Free energy of the Ising antiferromagnet on the bilayer triangular lattice

The infinite bilayer triangular lattice has sites A and B in each cell (x,y). The bonds are A–A(1,0), A–A(0,1), A–A(1,−1), A–B, B–B(1,0), B–B(0,1), B–B(1,−1) and their translates, where a bare letter means cell 0. Each site has a spin + or −, and δᵢⱼ is 1 for equal spins and 0 otherwise. The Boltzmann weight has a factor (3/4)^δᵢⱼ for each bond. Up to a shift of the energy's zero, that is H = −ΣJσᵢσⱼ with βJ = −0.144. Z sums these weights on a box of N sites with free boundaries. Bound p = lim (ln Z)/N, which is −βf per site.

Bounds are rounded outwards (lower ones down, upper ones up). Gaps and percentages come from the printed numbers.

The best product state found is uniform. By Gibbs–Bogoliubov, p is at least any state's entropy plus its mean log weight, here ln 2 + (7/4) ln(3/4), so p ≥ 0.1897.

Order the sites by y, then x, then letter, and write the weight as a product of one factor W per site, which depends on that site and on a few earlier ones, its shield. Summing over the last site turns its W into a number R(shield), and so on backwards, so each site multiplies Z by between min R and max R. Moving a positive factor from some sites in one W to their translates in another leaves p unchanged, and can make R more even. Each site is numbered 0, and its shield 1, 2, … is the first k of its list, but always includes those before the semicolon, with which it interacts.
A: A(−1,0), A(1,−1), A(0,−1); B(−1,0), A(2,−1), B(1,−1), B(0,−1), B(2,−1), A(3,−1), A(−2,0), B(3,−1), B(−2,0)
B: A, B(−1,0), B(1,−1), B(0,−1); B(2,−1), A(−1,0), A(2,−1), B(3,−1), B(−2,0), A(1,−1), A(3,−1), A(−2,0)
Shield states are listed up to reversing all spins.

With nothing moved, only the sites that interact with site 0 matter.
A: W = (3/4)^(δ₀₁ + δ₀₂ + δ₀₃), so R(+++) = 27/64 + 1 = 91/64, R(++−) = R(+−+) = R(+−−) = 9/16 + 3/4 = 21/16.
B: W = (3/4)^(δ₀₁ + δ₀₂ + δ₀₃ + δ₀₄), so R(++++) = 81/256 + 1 = 337/256, R(++−−) = R(+−+−) = R(+−−+) = 2×9/16 = 9/8, and otherwise R = 75/64.
Hence 21/16 × 9/8 ≤ e^(2p) ≤ 91/64 × 337/256, and 0.194 ≤ p ≤ 0.314.

At k = 3, move factors from 1,3 of A to 0,2 of A; 2,3 of A to 0,1 of A; 2,4 of B to 0,3 of B and 3,4 of B to 0,2 of B.
A: W = (3/4)^(δ₀₁ + δ₀₂ + δ₀₃) · (27/26)^(δ₀₁ + δ₀₂ − δ₁₃ − δ₂₃), so R(+++) = 0.422 + 0.927 = 1.349, R(++−) = 0.607 + 0.750 = 1.357, R(+−+) = R(+−−) = 0.563 + 0.750 = 1.313.
B: W = (3/4)^(δ₀₁ + δ₀₂ + δ₀₃ + δ₀₄) · (19/18)^(δ₀₂ + δ₀₃ − δ₂₄ − δ₃₄), so R(++++) = 0.316 + 0.898 = 1.214, R(+++−) = 0.470 + 0.750 = 1.220, R(++−+) = R(+−++) = 0.422 + 0.750 = 1.172, R(++−−) = R(+−+−) = 2×0.5625 = 1.125, R(+−−+) = 0.5625 + 0.6267 ≈ 1.189, R(+−−−) = 0.673 + 0.422 = 1.095.
Hence, rounding outwards, 1.312 × 1.095 ≤ e^(2p) ≤ 1.357 × 1.221, and 0.181 ≤ p ≤ 0.253.

At k = 5, move factors from 1,2 of A to 0,5 of A; 1,3 of A to 0,2 of A; 2,3 of A to 0,1 of A; 1,2 of B to 0,4 of A; 2,4 of B to 0,3 of B and 3,4 of B to 0,2 of B.
A: W = (3/4)^(δ₀₁ + δ₀₂ + δ₀₃) · (48/47)^(δ₀₅ − δ₁₂) · (26/25)^(δ₀₁ + δ₀₂ − δ₁₃ − δ₂₃) · (30/29)^δ₀₄, so R(+++++) = 0.4364 + 0.9053 ≈ 1.342, R(++++−) = 1.352, R(+++−+) = 1.358, R(+++−−) = 1.370, R(++−++) = 1.364, R(++−+−) = 1.366, R(++−−+) = 1.368, R(++−−−) = 0.596 + 0.776 = 1.372, R(+−+++) = R(+−−−−) = 1.344, R(+−++−) = R(+−−−+) = 1.348, R(+−+−+) = R(+−−+−) = 1.350, R(+−+−−) = R(+−−++) = 1.355.
B: W = (3/4)^(δ₀₁ + δ₀₂ + δ₀₃ + δ₀₄) · (29/30)^δ₁₂ · (17/16)^(δ₀₃ − δ₂₄) · (28/27)^(δ₀₂ − δ₃₄), so R(+++++) = R(++++−) = 0.306 + 0.877 = 1.183, R(+++−+) = R(+++−−) = 1.174, R(++−++) = R(++−+−) = 1.123, R(++−−+) = R(++−−−) = 0.544 + 0.557 = 1.101, R(+−+++) = R(+−++−) = 1.182, R(+−+−+) = R(+−+−−) = 1.112, R(+−−++) = R(+−−+−) = 1.182, R(+−−−+) = R(+−−−−) = 1.103.
Hence, rounding outwards, 1.341 × 1.100 ≤ e^(2p) ≤ 1.372 × 1.184, and 0.194 ≤ p ≤ 0.243.

Next, arbitrary moved factors are optimized for each side separately, the lower one by a local search. The upper bound is then the Markov entropy decomposition, which replaces the entropy per site by that of a site given its shield. Gaps are relative to Δ = p − 0.1897, the gain over uniformly random states, which is 0.0316 at the midpoint of the best bounds.
k | shield states | p ≥ | p ≤ | gap/Δ | time
3 | 12 | 0.194 | 0.250 | 177% | 0.1 s
4 | 16 | 0.194 | 0.245 | 161% | 0.1 s
5 | 32 | 0.208 | 0.234 | 82% | 0.1 s
6 | 64 | 0.209 | 0.233 | 76% | 0.2 s
8 | 256 | 0.2184 | 0.2242 | 18% | 0.2 s
10 | 1,024 | 0.2206 | 0.2221 | 4.7% | 1 s
12 | 4,096 | 0.22108 | 0.22157 | 1.6% | 26 s

Adding A(2,−1) for A and B(2,−1) for B at k = 5 divides the gap by 2.0. The Bethe approximation, 0.2258, lies 13% of Δ above the best upper bound. At k = 8, the upper bound is 0.314 with nothing moved, no better with one-site factors, 0.2246 with pairs, no better with triples and 0.2242 with four-site factors, as with all factors.

The local distribution that attains the k = 12 upper bound has, uncertified, ⟨δᵢⱼ⟩ = 0.440, against 0.500 in the product state. With the weight (3/4)^(δᵢⱼ) changed to w^(δᵢⱼ), the bounds on p are these.
w | product state ≥ | k = 8 ≥ | k = 8 ≤
2/5 | −0.744 | −0.688 | −0.611
3/5 | −0.201 | −0.121 | −0.097
2/3 | −0.017 | 0.036 | 0.051
3/4 | 0.189 | 0.2184 | 0.2242
4/5 | 0.302 | 0.3207 | 0.3237
5/6 | 0.374 | 0.3865 | 0.3882
10/11 | 0.526 | 0.52999 | 0.53027